Traces of powers of H for the XXZ model on an open chain of three sites

Each site has a spin ½ with Pauli matrices X, Y, Z, and a string is a product of these. From symmetries and four moments of the spectrum, bound the lowest eigenvalue E₀ of
  (a) H = −4X₁X₂ − 4Y₁Y₂ − 4X₂X₃ − 4Y₂Y₃ − Z₁Z₂ − Z₂Z₃
  (b) H = 2X₁X₂ + 2Y₁Y₂ + 2X₂X₃ + 2Y₂Y₃ − Z₁Z₂ − Z₂Z₃
  (c) H = −2X₁X₂ − 2Y₁Y₂ − 2X₂X₃ − 2Y₂Y₃ + 3Z₁Z₂ + 3Z₂Z₃

Bounds are rounded outwards (lower ones down, upper ones up). Percentages come from the rounded numbers as printed.

(a) Let τ be the trace divided by 8, which picks out the constant term. Then τ(H) = 0 and τ(H²) = 16 + 16 + 16 + 16 + 1 + 1 = 66. The commuting pairs give
  2(−4X₁X₂)(−4Y₁Y₂) = −32Z₁Z₂
  2(−4X₁X₂)(−4X₂X₃) = 32X₁X₃
  2(−4X₁X₂)(−Z₁Z₂) = −8Y₁Y₂
  2(−4Y₁Y₂)(−4Y₂Y₃) = 32Y₁Y₃
  2(−4Y₁Y₂)(−Z₁Z₂) = −8X₁X₂
  2(−4X₂X₃)(−4Y₂Y₃) = −32Z₂Z₃
  2(−4X₂X₃)(−Z₂Z₃) = −8Y₂Y₃
  2(−4Y₂Y₃)(−Z₂Z₃) = −8X₂X₃
  2(−Z₁Z₂)(−Z₂Z₃) = 2Z₁Z₃
so H² = 66 − 32Z₁Z₂ + 32X₁X₃ − 8Y₁Y₂ + 32Y₁Y₃ − 8X₁X₂ − 32Z₂Z₃ − 8Y₂Y₃ − 8X₂X₃ + 2Z₁Z₃. Pairing equal strings, τ(H³) = −4·(−8) − 4·(−8) − 4·(−8) − 4·(−8) + 32 + 32 = 192 and τ(H⁴) = 66² + 32² + 32² + 8² + 32² + 8² + 32² + 8² + 8² + 2² = 8712.

By Samuelson's inequality, a value taken by a fraction w of a list is within √(variance·(1/w − 1)) of its mean. With w = 1/8, E₀ ≥ −√(66·7) = −√462 ≥ −21.4942. But X₁X₂X₃ and Z₁Z₂Z₃ commute with H and anticommute with each other, so every level is at least double. Then w = 1/4 and E₀ ≥ −3√22 ≥ −14.0713.

The same inequality holds for the spectrum of (H − 11/2)². For (H − a)², the mean is τ(H²) + a² and the variance is τ(H⁴) − τ(H²)² − 4aτ(H³) + 4a²τ(H²). Here the mean is 66 + 121/4 = 385/4 and the variance is 8712 − 4356 − 4224 + 7986 = 8118. So (E₀ − 11/2)² ≤ 385/4 + √(8118·3) = 385/4 + 3√2706, and E₀ ≥ −10.3842.

The best mixed state proportional to (H − b)² has as its energy the lower root of τ(H²)x² − τ(H³)x − τ(H²)². From 66x² − 192x − 4356 = 0, E₀ ≤ −6.7986. To do better, take the state (unnormalized, with Z = 1 on ↑):
  4|↑↑↓⟩ + 5|↑↓↑⟩ − 2|↑↓↓⟩ + 4|↓↑↑⟩ − 3|↓↑↓⟩ − 2|↓↓↑⟩ on sites 1, 2 and 3, with ⟨X₁X₂⟩ = ⟨Y₁Y₂⟩ = ⟨X₂X₃⟩ = ⟨Y₂Y₃⟩ = 26/37, ⟨Z₁Z₂⟩ = ⟨Z₂Z₃⟩ = −17/37
This gives ⟨H⟩ = −4·(26/37) − 4·(26/37) − 4·(26/37) − 4·(26/37) + 17/37 + 17/37 = −382/37 ≤ −10.3243.

Hence −10.3842 ≤ E₀ ≤ −10.3243, a gap of 0.58% of the trial energy's depth below the spectrum's mean (at 0). Numerically (uncertified) E₀ ≈ −10.3578, so the upper bound has 56% of the slack.

(b) Here τ(H²) = 4 + 4 + 4 + 4 + 1 + 1 = 18. The commuting pairs give
  2(2X₁X₂)(2Y₁Y₂) = −8Z₁Z₂
  2(2X₁X₂)(2X₂X₃) = 8X₁X₃
  2(2X₁X₂)(−Z₁Z₂) = 4Y₁Y₂
  2(2Y₁Y₂)(2Y₂Y₃) = 8Y₁Y₃
  2(2Y₁Y₂)(−Z₁Z₂) = 4X₁X₂
  2(2X₂X₃)(2Y₂Y₃) = −8Z₂Z₃
  2(2X₂X₃)(−Z₂Z₃) = 4Y₂Y₃
  2(2Y₂Y₃)(−Z₂Z₃) = 4X₂X₃
  2(−Z₁Z₂)(−Z₂Z₃) = 2Z₁Z₃
so H² = 18 − 8Z₁Z₂ + 8X₁X₃ + 4Y₁Y₂ + 8Y₁Y₃ + 4X₁X₂ − 8Z₂Z₃ + 4Y₂Y₃ + 4X₂X₃ + 2Z₁Z₃. Pairing equal strings, τ(H³) = 2·4 + 2·4 + 2·4 + 2·4 + 8 + 8 = 48 and τ(H⁴) = 18² + 8² + 8² + 4² + 8² + 4² + 8² + 4² + 4² + 2² = 648.

With w = 1/8, E₀ ≥ −√(18·7) = −3√14 ≥ −11.2250. Again every level is at least double. Then w = 1/4 and E₀ ≥ −3√6 ≥ −7.3485.

The same inequality holds for the spectrum of (H − 3)². Here the mean is 18 + 9 = 27 and the variance is 648 − 324 − 576 + 648 = 396. So (E₀ − 3)² ≤ 27 + √(396·3) = 27 + 6√33, and E₀ ≥ −4.8402.

From 18x² − 48x − 324 = 0, E₀ ≤ −3.1138. To do better, take the state:
  5|↑↓↓⟩ − 6|↓↑↓⟩ + 5|↓↓↑⟩ on sites 1, 2 and 3, with ⟨X₁X₂⟩ = ⟨Y₁Y₂⟩ = ⟨X₂X₃⟩ = ⟨Y₂Y₃⟩ = −30/43, ⟨Z₁Z₂⟩ = ⟨Z₂Z₃⟩ = −18/43
This gives ⟨H⟩ = 2·(−30/43) + 2·(−30/43) + 2·(−30/43) + 2·(−30/43) + 18/43 + 18/43 = −204/43 ≤ −4.7441.

Hence −4.8402 ≤ E₀ ≤ −4.7441, a gap of 2.0% of the trial energy's depth below the spectrum's mean (at 0). Numerically E₀ ≈ −4.7446, so the lower bound has over 99% of the slack.

(c) Here τ(H²) = 4 + 4 + 4 + 4 + 9 + 9 = 34. The commuting pairs give
  2(−2X₁X₂)(−2Y₁Y₂) = −8Z₁Z₂
  2(−2X₁X₂)(−2X₂X₃) = 8X₁X₃
  2(−2X₁X₂)(3Z₁Z₂) = 12Y₁Y₂
  2(−2Y₁Y₂)(−2Y₂Y₃) = 8Y₁Y₃
  2(−2Y₁Y₂)(3Z₁Z₂) = 12X₁X₂
  2(−2X₂X₃)(−2Y₂Y₃) = −8Z₂Z₃
  2(−2X₂X₃)(3Z₂Z₃) = 12Y₂Y₃
  2(−2Y₂Y₃)(3Z₂Z₃) = 12X₂X₃
  2(3Z₁Z₂)(3Z₂Z₃) = 18Z₁Z₃
so H² = 34 − 8Z₁Z₂ + 8X₁X₃ + 12Y₁Y₂ + 8Y₁Y₃ + 12X₁X₂ − 8Z₂Z₃ + 12Y₂Y₃ + 12X₂X₃ + 18Z₁Z₃. Pairing equal strings, τ(H³) = −2·12 − 2·12 − 2·12 − 2·12 + 3·(−8) + 3·(−8) = −144 and τ(H⁴) = 34² + 8² + 8² + 12² + 8² + 12² + 8² + 12² + 12² + 18² = 2312.

With w = 1/8, E₀ ≥ −√(34·7) = −√238 ≥ −15.4273. Again every level is at least double. Then w = 1/4 and E₀ ≥ −√102 ≥ −10.0996.

The same inequality holds for the spectrum of (H − 3)². Here the mean is 34 + 9 = 43 and the variance is 2312 − 1156 + 1728 + 1224 = 4108. So (E₀ − 3)² ≤ 43 + √(4108·3) = 43 + 2√3081, and E₀ ≥ −9.4103.

From 34x² + 144x − 1156 = 0, E₀ ≤ −8.3212. To do better, take the state:
  2|↑↑↓⟩ + 5|↑↓↑⟩ + |↑↓↓⟩ + 2|↓↑↑⟩ + 2|↓↑↓⟩ + |↓↓↑⟩ on sites 1, 2 and 3, with ⟨X₁X₂⟩ = ⟨Y₁Y₂⟩ = ⟨X₂X₃⟩ = ⟨Y₂Y₃⟩ = 8/13, ⟨Z₁Z₂⟩ = ⟨Z₂Z₃⟩ = −29/39
This gives ⟨H⟩ = −2·(8/13) − 2·(8/13) − 2·(8/13) − 2·(8/13) + 3·(−29/39) + 3·(−29/39) = −122/13 ≤ −9.3846.

Hence −9.4103 ≤ E₀ ≤ −9.3846, a gap of 0.27% of the trial energy's depth below the spectrum's mean (at 0). Numerically E₀ ≈ −9.4031, so the upper bound has 72% of the slack.